Gap of an XYZ ferromagnet at its factorizing field on the square lattice with diagonals

Spins ½ sit on the square lattice with diagonals (each site has 4 axial bonds and 4 diagonal bonds). H sums a term h over the bonds: P + Q, where P projects on 3|↑↑⟩ − 5|↓↓⟩ and Q on the singlet. Bound the least nonzero level Δ in the limit of large tori.

All bounds are rounded outwards (lower ones down, upper ones up). The percentage width comes from the printed bounds.

In Pauli matrices, h = 1/2 − (8/17)XX′ − (1/34)YY′ − (2/17)(Z + Z′). The two uniform products of |↑⟩ ± (√15/5)|↓⟩ have zero energy, and overlap by 1/4 per site. This H also governs the second moments of a random circuit of Haar gates on sites of dimension 4.

Upper bounds. Call one ground state's spin 0 and the orthogonal spin 1. Then h gives 01 the energy 16/17 and 11 the energy 2/17, with amplitude −1/17 for 01 ↔ 10 and −√15/17 for 01 ↔ 11. Waves of a few flips become orthogonal to both ground states on large tori. One flip spread evenly over all sites costs 8 × 15/17 = 120/17. The normalized uniform waves of one flip, two on axial bonds and two on diagonal bonds have the matrix [[120/17,−2√30/17,−2√30/17], [−2√30/17,222/17,−4/17], [−2√30/17,−4/17,226/17]], whose lowest level gives Δ ≤ 6.921. Bloch waves of all configurations within 1, 2, 3 moves of one flip (5, 33, 239 per cell, 0.2 s) give 6.921, 6.915, 6.914, and 97.5% of the best one's weight is on single flips. Allowing up to 4 moves gains nothing in the first 4 digits.

Lower bounds come from H² ≥ γH. In H², products of disjoint bonds are ≥ 0, and adjacent ones obey {h,h′} ≥ −c(h + h′), with c set by the worse parity sector of three spins:
on ↑↑↑, ↓↓↑, ↓↑↓, ↑↓↓: h + h′ = [[18,−15,0,−15], [−15,42,−17,0], [0,−17,34,−17], [−15,0,−17,42]]/34, {h,h′} = [[81,−195,255,−195], [−195,425,−357,257], [255,−357,289,−357], [−195,257,−357,425]]/578, c = 4/17
Also h² = h. So each bond is left with γ = 1 − 14 × 4/17 ≈ −2.3, which proves nothing.

Knabe's argument squares the star of bonds at each site, which counts each adjacent pair once and each h² twice. The star of 8 has gap ≥ 0.925. Then each bond is left with γ = 0.925 + 0.925 − 1, and Δ ≥ 17/20.
The triangles of bonds have gap 26/17. Square each instead, correct the count of h², and pay c for the adjacent pairs left over. Then the weakest bonds, the diagonal ones, are left with γ = 2 × 26/17 − 1 − 10 × 4/17 ≈ −0.29, which proves nothing.

A semidefinite program instead splits H² − γH, sharing out its nearby products and each P and Q among clusters so that every cluster's operator is ≥ 0:
clusters added | shapes so far | unknown weights | Δ ≥ | seconds
three connected sites | 5 | 14 | 0.807 | 0.04
a site with its neighbours and all their mutual bonds | 6 | 53 | 6.73 | 9
loops of 3 and 4 sites | 7 | 57 | 6.73 | 7
all connected sets of 4 | 28 | 240 | 6.73 | 8
all connected sets of 5 | 122 | 1767 | 6.866 | 20
two loops with a common bond, up to 7 sites | 123 | 1781 | 6.868 | 23
Without the products of disjoint bonds, the last row would give 2.75.

So 6.868 ≤ Δ ≤ 6.914, a width of 0.67% of the upper bound.